The one-dimensional exponential model of [He–He–H–He]³⁺

Four electrons on a continuous line repel by w(r) = exp(−r/3), in atomic units. Fixed nuclei of charges 2, 2, 1 and 2 at x = −4.25, −1.25, 1.25 and 4.25 attract each with v(x) = −2 exp(−|x + 4.25|/3) − 2 exp(−|x + 1.25|/3) − exp(−|x − 1.25|/3) − 2 exp(−|x − 4.25|/3). E is the lowest singlet, and E′ the lowest triplet. Nuclear repulsion is not included.

Bounds, including those on v, orbital energies and Onsager's cost, are rounded outwards (lower ones down, upper ones up). Gaps and the percentage recovered come from the printed numbers.

Cutting the line at ±11 with Neumann conditions can only lower E, and v ≥ −0.318 outside. With one, two, three or four electrons out there, their repulsion dropped and the rest bounded as below, the energy is at least −7.435 − 0.318 = −7.753, −5.426 − 2 × 0.318 = −6.062, −3.021 − 3 × 0.318 = −3.975 or −4 × 0.318 = −1.272. So a lower bound for |x| < 11 holds on the whole line, up to −7.753.

At the nuclei, v(−4.25) = −2 − 2 exp(−1) − exp(−11/6) − 2 exp(−17/6) = −3.013, v(−1.25) = −2 exp(−1) − 2 − exp(−5/6) − 2 exp(−11/6) = −3.490, v(1.25) = −2 exp(−11/6) − 2 exp(−5/6) − 1 − 2 exp(−1) = −2.925 and v(4.25) = −2 exp(−17/6) − 2 exp(−11/6) − exp(−1) − 2 = −2.805. Inside the cuts, orbitals 1 to 4 have energies of at least −3.021, −2.657, −2.472, −2.254. Dropping w gives E ≥ −2 × 3.021 − 2 × 2.657 = −11.356.

Onsager: w is positive definite, so the four electrons with countercharges 0.9, 1.1, 0.8 and 0.8 at −4.25, −1.25, 1.25 and 4.25 have energy ≥ 0, self-terms included. In place of their repulsion, v becomes −1.1 exp(−|x + 4.25|/3) − 0.9 exp(−|x + 1.25|/3) − 0.2 exp(−|x − 1.25|/3) − 1.2 exp(−|x − 4.25|/3), at a cost of ½(4 + 0.9² + 1.1² + 0.8² + 0.8²)w(0) + 0.88w(2.5) + 1.63w(3) + 1.6w(5.5) + 0.72w(8.5) ≤ 4.931. The new levels inside the cuts give E ≥ −2 × 1.354 − 2 × 1.178 − 4.931 = −9.995, recovering 58% of w's effect (about 2.35).

A preliminary trial state gives E ≤ −9. Bazley's inequality w ≥ P[P(w + c)⁻¹P]⁻¹P − c holds for any projection P and shift c > 0. If P keeps the orbital products with energy under the cutoff −9 + 6c, all others stay at or above −9, and a finite matrix gives the bound. Projected singly, the pairs in the orbitals (1,1,2,2), even or odd under exchange, would trade means for harmonic means:
pair | number | ⟨w⟩ | 1/⟨1/(w + 0.05)⟩ − 0.05
(1,1) even | 1 | 0.688 | 0.622
(1,2) odd | 3 | 0.497 − 0.088 ≈ 0.409 | 0.350
(1,2) even | 1 | 0.497 + 0.088 ≈ 0.585 | 0.494
(2,2) even | 1 | 0.477 | 0.322
First order is about −11.356 + 0.688 + 3 × 0.409 + 0.585 + 0.477 ≈ −8.379. The cutoff −8.7 keeps 134 singlets and gives −9.012. The best trial state's main configurations in the first eight orbitals have these uncertified weights.
orbitals | energy | in that matrix's lowest state | in the best trial state
(1,1,2,4) | −2 × 3.021 − 2.657 − 2.254 = −10.953 | 0.3281 | 0.3265
(1,1,2,2) | −2 × 3.021 − 2 × 2.657 = −11.356 | 0.2082 | 0.2070
(1,1,2,3) | −2 × 3.021 − 2.657 − 2.472 = −11.171 | 0.1367 | 0.1367
(1,2,2,3) | −3.021 − 2 × 2.657 − 2.472 = −10.807 | 0.0693 | 0.0702
(1,1,3,3) | −2 × 3.021 − 2 × 2.472 = −10.986 | 0.0589 | 0.0578
(1,2,3,3) | −3.021 − 2.657 − 2 × 2.472 = −10.622 | 0.0387 | 0.0398
(1,2,3,4) | −3.021 − 2.657 − 2.472 − 2.254 = −10.404 | 0.0332 | 0.0340
all others | – | 0.1269 | 0.1280

Rayleigh–Ritz with walls at ±11 gives upper bounds, and gaps are relative to w's effect, 2.35.
c | cutoff | Neumann states | lower | upper | gap | time
0.05 | −8.7 | 134 | −9.0116 | −9.0074 | 0.18% | 0.15 s
0.2 | −7.8 | 338 | −9.0100 | −9.0081 | 0.081% | 0.33 s
0.5 | −6 | 1350 | −9.00907 | −9.00838 | 0.029% | 2.3 s
With fewer states, Neumann cuts at ±6 give −9.084 inside but only −9.148 outside, and walls there give −8.942. Neumann cuts at ±8 give −9.011 inside and −8.299 outside, and walls there give −9.007. Altogether −9.00907 ≤ E ≤ −9.00838.

The same method encloses the other state.
state | bound without w (inside the cuts) | main orbitals and weight | lower | upper | minus E
lowest triplet | −11.171 | (1,1,2,3), 45% | −8.9792 | −8.9778 | [0.02918, 0.03127]

Moving the four nuclei gives:
spacings | nuclear repulsion | that plus E | E′ − E (≥ 0 by Lieb–Mattis)
2, 1.5, 2 | 2w(1.5) + 6w(2) + 6w(3.5) + 4w(5.5) = 6.8015 | [−4.3750, −4.3737] | [0.1895, 0.1930]
2.5, 2, 2.5 | 2w(2) + 6w(2.5) + 6w(4.5) + 4w(7) = 5.3611 | [−4.6134, −4.6117] | [0.0857, 0.0891]
3, 2.5, 3 | 2w(2.5) + 6w(3) + 6w(5.5) + 4w(8.5) = 4.271017 | [−4.73806, −4.73736] | [0.02918, 0.03127]
3.5, 3, 3.5 | 2w(3) + 6w(3.5) + 6w(6.5) + 4w(10) = 3.4342 | [−4.8205, −4.8188] | [0.0057, 0.0093]
4.5, 4, 4.5 | 2w(4) + 6w(4.5) + 6w(8.5) + 4w(13) = 2.2714 | [−4.9235, −4.9215] | [0, 0.0024]
The total falls at each step outwards.